A waveguide of width 3 with three bulges

x | 0 | 4 | 6 | 9 | 12 | 14 | 16 | 19
ceiling | 3 | 6 | 3 | 4 | 0 | 2 | 2 | −2
floor | 0 | 0 | 0 | −1 | −3 | −3 | −4 | −5

Two hard walls run straight between these heights, and level beyond them. Bound the eigenvalues λₙ of −∇² below the continuum.

Bounds are rounded outwards (lower ones down, upper ones up), and all levels with the potential V are rounded down. Gaps and percentages come from the printed numbers, and those over 300% keep two significant digits.

The continuum's edge is π²/9 = 1.096623. A cross-section of width w costs at least V = π²/w², so the lowest level of −f″ + Vf is a lower bound. Trial states f(x) times the local transverse ground state instead see W = V + (π²(a² + ab + b²)/3 + (a − b)²/4)/w², where a and b are the floor's and ceiling's slopes. So every level of −f″ + Wf is an upper bound (Born–Huang).

x | w | a, b | Ww²
0 to 4 | 3 to 6 | 0, 3/4 | 19π²/16 + 9/64 = 11.86
4 to 6 | 6 to 3 | 0, −3/2 | 7π²/4 + 9/16 = 17.83
6 to 9 | 3 to 5 | −1/3, 1/3 | 28π²/27 + 1/9 = 10.35
9 to 12 | 5 to 3 | −2/3, −4/3 | 55π²/27 + 1/9 = 20.22
12 to 14 | 3 to 5 | 0, 1 | 4π²/3 + 1/4 = 13.41
14 to 16 | 5 to 6 | −1/2, 0 | 13π²/12 + 1/16 = 10.75
16 to 19 | 6 to 3 | −1/3, −4/3 | 16π²/9 + 1/4 = 17.80

At the energy edge − κ², the solution that decays on the left starts with f′/f = κ. By Sturm, a level lies lower exactly if f has a node or ends with f′/f < −κ. In unit steps, integrate with each step's least V at κ = 0.81, and with its largest W at κ = 0.56. The integration carries unrounded values.

to x | w there | least V | f′/f | largest W | f′/f
1 | 15/4 | 0.702 | 0.602 | 1.318 | 0.688
2 | 9/2 | 0.487 | 0.407 | 0.843 | 0.446
3 | 21/4 | 0.358 | 0.227 | 0.586 | 0.159
4 | 6 | 0.274 | 0.041 | 0.430 | −0.205
5 | 9/2 | 0.274 | −0.130 | 0.881 | −0.138
6 | 3 | 0.487 | −0.096 | 1.982 | 0.819
7 | 11/3 | 0.734 | 0.189 | 1.150 | 0.662
8 | 13/3 | 0.526 | 0.229 | 0.770 | 0.389
9 | 5 | 0.395 | 0.148 | 0.551 | 0.097
10 | 13/3 | 0.395 | 0.089 | 1.077 | 0.335
11 | 11/3 | 0.526 | 0.158 | 1.504 | 0.724
12 | 3 | 0.734 | 0.372 | 2.246 | 1.157
13 | 4 | 0.617 | 0.399 | 1.490 | 0.892
14 | 5 | 0.395 | 0.251 | 0.838 | 0.504
15 | 11/2 | 0.326 | 0.105 | 0.430 | 0.066
16 | 6 | 0.274 | −0.065 | 0.356 | −0.404
17 | 5 | 0.274 | −0.258 | 0.712 | −0.815
18 | 4 | 0.395 | −0.413 | 1.112 | −1.961
19 | 3 | 0.617 | −0.405 | 1.977 | node

The first ends above −0.81 with no node, so no level is below 0.4405. The second has a node, so λ₁ ≤ 0.7831. These and finer steps give these levels, where with V only the first is a bound:

step | levels with V | with W
1 | 0.4498, 0.4799, 0.6320, 0.8432, 0.9762 | 0.7714, 0.8740, 1.0699
1/4 | 0.4954, 0.5416, 0.6882, 0.9275, 1.0466 | 0.6886, 0.7559, 0.9573
1/32 | 0.5103, 0.5626, 0.7072, 0.9540, 1.0677 | 0.6691, 0.7273, 0.9290

Cutting off a lead 1.5 widths down with a Robin wall of coefficient κ leaves a tail that costs at least its threshold minus κ². So λₙ is at least the smaller of that and the cut region's n-th level, which finite elements bound by Lehmann–Goerisch. The same functions, with tails that decay at the rate κ, give upper bounds. Binding is the edge minus the upper bound.

n | κ | lower | upper | binding/edge | gap/binding
1 | 0.6814 | 0.632157 | 0.632159 | 42.4% | 0.00043%
2 | 0.6616 | 0.658777 | 0.658780 | 39.9% | 0.00069%
3 | 0.4727 | 0.873076 | 0.873079 | 20.4% | 0.0013%
4 | 0.1128 | 1.08385 | 1.08388 | 1.16% | 0.24%

Neumann cuts at x = 0 and 19 leave level 5 at or above 1.165, so exactly four levels lie below the edge. Of the binding energies of the first four, in steps of 1/32, V gives 126%, 122%, 174% and 1100%, and W gives 92%, 84%, 75% and nothing. The stepped V also has one spurious level.